Ground-state phase diagram of the Ising model on the square-octagon lattice

The infinite square-octagon lattice consists of the integer points (x, y) with exactly one coordinate divisible by 3, with metric R² = x² + y². Each site has a spin σ = ±1, and H = Σ J σᵢσⱼ − Σ h σᵢ, counting each pair once, with couplings labelled by symmetry class.

class | R² | example | pairs per site
1 | 1 | (1,0) to (2,0) | 1/2
2 | 2 | (1,0) to (0,1) | 1
6 | 9 | (−2,0) to (1,0) | 1

Bound the ground-state energy per site, E₀, for all real J₁, J₂, J₆ and h.

With spatial averages M = ⟨σ⟩ and C = ⟨σᵢσⱼ⟩, the energy per site is E = −hM + (1/2)J₁C₁ + J₂C₂ + J₆C₆. An inequality that holds in every state of a small cluster can be averaged over all the cluster's symmetry images. That makes it a linear constraint on these moments in any configuration, periodic or not. Below, a, b, c, … are the values on a cluster's sites, in order, and brackets give the classes of their pairs. A star marks the image under reversal of all spins.

On the pair a (−2,0), b (1,0) [in class 6], L₁ = ⟨(1−a)(1−b)⟩ = 1 − 2M + C₆ ≥ 0.
On (1,0), (0,1) [in class 2], L₂ = ⟨(1−a)(1−b)⟩ = 1 − 2M + C₂ ≥ 0.
On (1,0), (2,0) [in class 1], L₃ = ⟨(1−a)(1−b)⟩ = 1 − 2M + C₁ ≥ 0.
On the 4-site cluster a (2,0), b (1,0), c (0,1), d (−1,0) [ab in class 1; bc, cd in 2; da in 6], one of a = b, b = c, c = d, d ≠ a must fail. Their failure rates obey (1 − C₁)/2 + 2(1 − C₂)/2 + (1 + C₆)/2 ≥ 1, or L₄ = 2 − C₁ − 2C₂ + C₆ ≥ 0.
On a (1,0), b (0,1), c (−1,0), d (2,0) [da in 1; ab, bc in 2; cd in 6], one of a = b, b = c, c = d, d ≠ a must fail. Their failure rates obey 2(1 − C₂)/2 + (1 − C₆)/2 + (1 + C₁)/2 ≥ 1, or L₅ = 2 + C₁ − 2C₂ − C₆ ≥ 0.
On a (0,−1), b (−1,0), c (1,0), d (2,0), e (0,1), add these lines, whose means follow the arrows:
  −(a + b + c + e) → −4M
  −2cd → −2C₁
  ab + ac + be + ce → 4C₂
  2bd → 2C₆
  ae − bc → 0, in a further class 3, with R² = 4
Over 2⁵ states the least sum is −4, so L₆ = 2 − 2M − C₁ + 2C₂ + C₆ ≥ 0.
On the sites of L₆, add:
  −(a + b + c + e) → −4M
  2cd → 2C₁
  ab + ac + be + ce → 4C₂
  −2bd → −2C₆
  ae − bc → 0, in class 3
Over 2⁵ states the least sum is −4, so L₇ = 2 − 2M + C₁ + 2C₂ − C₆ ≥ 0.

These and their starred images, with the obvious 1 − C₁ ≥ 0 and 1 − C₆ ≥ 0, enclose a polytope with 11 vertices, listed here up to reversal. As E is linear, its least value at a vertex bounds E₀ from below.

vertex | k with Lₖ = 0 | M | C₁ | C₂ | C₆ | E
I | 1, 2, 3, 4, 5 | 1 | 1 | 1 | 1 | (J₁ + 2J₂ + 2J₆ − 2h)/2
II | 2, 3, 7 | 1/2 | 0 | 0 | 1 | (2J₆ − h)/2
III | 2, 2*, 6, 6*, 7, 7* | 0 | 1 | −1 | 1 | (J₁ − 2J₂ + 2J₆)/2
IV | 3, 3*, 5, 7, 7* | 0 | −1 | 0 | 1 | (2J₆ − J₁)/2
V | 1, 2, 6 | 1/2 | 1 | 0 | 0 | (J₁ − h)/2
VI | 1, 1*, 4, 6, 6* | 0 | 1 | 0 | −1 | (J₁ − 2J₆)/2
VII | 1, 1*, 3, 3*, 4, 5 | 0 | −1 | 1 | −1 | (2J₂ − J₁ − 2J₆)/2
VIII | 1, 1*, 2, 2*, 3, 3*, 6, 6*, 7, 7* | 0 | −1 | −1 | −1 | (−J₁ − 2J₂ − 2J₆)/2

Periodic structures realize these:
I: σ = +1 everywhere.
II: σ = −1 only where y ≡ 1 mod 3 (4-site cell).
III: σ = −1 only where x ≡ 0 mod 3 (4-site cell).
IV: σ = −1 only where x + y ≡ 2 mod 3 (4-site cell).
V: σ = −1 only where 3x + y ≡ 1, 2 mod 6 (8-site cell).
VI: σ = −1 only where x − y ≡ 1, 2 mod 6 (8-site cell).
VII: σ = −1 only where x + y ≡ 0 mod 2 (8-site cell).
VIII: σ = −1 only where 3x + y ≡ 0, 1, 5 mod 6 (8-site cell).

As all 11 are realized, the bound is always exact. A realized vertex is a ground state wherever no adjacent vertex (in brackets) is lower, for example:
VI: J₂ + 2J₆ ≥ h (I), J₂ + 2J₆ + h ≥ 0 (I*), 2J₆ ≥ J₂ (III), 2J₆ ≥ h (V), 2J₆ + h ≥ 0 (V*), J₂ ≥ J₁ (VII), J₁ + J₂ ≤ 0 (VIII).
VII: J₁ + 2J₆ ≥ h (I), J₁ + 2J₆ + h ≥ 0 (I*), 2J₆ ≥ J₂ (IV), J₁ ≥ J₂ (VI), J₂ ≤ 0 (VIII).
VIII: J₁ + 2J₂ + 2J₆ ≥ h (I), J₁ + 2J₂ + 2J₆ + h ≥ 0 (I*), J₁ + 2J₂ + 4J₆ ≥ h (II), J₁ + 2J₂ + 4J₆ + h ≥ 0 (II*), J₁ + 2J₆ ≥ 0 (III), J₂ + 2J₆ ≥ 0 (IV), 2J₁ + 2J₂ + 2J₆ ≥ h (V), 2J₁ + 2J₂ + 2J₆ + h ≥ 0 (V*), J₁ + J₂ ≥ 0 (VI), J₂ ≥ 0 (VII).

The last table starts from the box in which each moment has its own range, and admits the Lₖ by cluster size. It counts the region's vertices and those that a structure realizes. The searches whose results were kept took 0.03 s, with candidate clusters and inequalities already listed.

inequalities | vertices | realized | relative volume
none | 16 | 2 | 5.33
up to 2 sites | 9 | 5 | 1.33
up to 4 sites | 9 | 7 | 1.11
up to 5 sites | 11 | 11 | 1.00